49 electrons in a three-dimensional parabolic dot

N = 49 electrons have H = Σ½(pᵢ² + rᵢ²) + ΣV(rᵢⱼ) on ℝ³, in oscillator units, with V = 4/r for each of 1176 pair distances r. This is Hooke's atom with ω = 1/16 in atomic units. E is the ground-state energy.

Bounds are rounded outwards (lower ones down, upper ones up), and the constants in the tangent bound in the safe direction. Gaps come from the printed numbers.

Filling shells gives 2 × 1.5 + 6 × 2.5 + 12 × 3.5 + 20 × 4.5 + 9 × 5.5 = 199.5 for V = 0, of which 198 is internal. Keeping fractions x of the internal kinetic energy and y of the trap leaves 198√(xy).

Tangent: convexity in r² gives 1/r ≥ 3/(2 × 5.9) − r²/(2 × 5.9³). Over 1176 pairs that uses 49 × 4/5.9³ ≤ 0.95434 of the trap, so E ≥ 1.5 + 198√0.04566 + 7056/5.9, at least 1239.74.

Pairs: give them 0.7 of the kinetic energy and 0.98 of the trap, as 1.4p²/49 + 0.98r²/98 + 4/r each. Its levels are certified to be at least 1.0554 if even and 1.0571 if odd, and the Young diagram [2²⁴,1] allows the most even pairs, (1176 − 552)/2 = 312. So E ≥ 1.5 + 198√(0.3 × 0.02) + 312 × 1.0554 + 864 × 1.0571 ≥ 1259.45. Giving them everything, as Hall and Post do, yields 1260.12, which is better.

Onsager: centre a countercharge 49 on the centre of mass, ρ = 0, filling a ball of radius 5.9. Its potential is at least 73.5(1 − ρ²/104.43)/5.9, and its self-energy is 1440.6/5.9. Spreading each electron in a ball of radius 5.9/∛49 costs at most 0.9∛49/5.9. As field energy is positive, ΣV + 0.95433 × ½Σρᵢ² ≥ 4 × (366.254 − 27.352) up to rounding, so E ≥ 1.5 + 198√0.04567 + 1355.608, at least 1399.42.

From above, average the C(30, 9) determinants of least quanta at internal frequency Ω. By relative quanta q, with 1/r in units of √(Ω/2π):
q | pairs | ⟨1/r⟩ | product
0 | 63469/928 | 2 | 136.787
1 | 157563/464 | 4/3 | 452.767
2 | 119805/928 | 7/6 | 150.617
3 | 321195/928 | 1 | 346.115
4 | 20055/232 | 11/12 | 79.240
5 | 36603/232 | 5/6 | 131.476
6 | 23177/928 | 25/32 | 19.512
7 | 20979/928 | 35/48 | 16.484
8 | 945/928 | 133/192 | 0.705
The sum is 1333.703, so the energy is 1.5 + 99(Ω + 1/Ω) + 2128.282√Ω, and Ω = 0.2 gives E ≤ 1468.10.

Relative to the shift 1468.10 − 199.5, the gaps are 18% for the tangent, 16% for pairs and 5.4% for Onsager, so 1399.42 ≤ E ≤ 1468.10.

For other N:
N | free | tangent point | tangent bound | radius | Onsager | Ω | upper
24 | 78 | 4.7 | 374.83 | 4.7 | 410.66 | 0.26 | 440.59
48 | 194 | 5.9 | 1197.75 | 5.85 | 1350.95 | 0.2 | 1418.00
50 | 205 | 5.95 | 1282.54 | 5.95 | 1448.40 | 0.2 | 1518.90
98 | 497 | 7.4 | 3944.79 | 7.4 | 4543.42 | 0.16 | 4697.34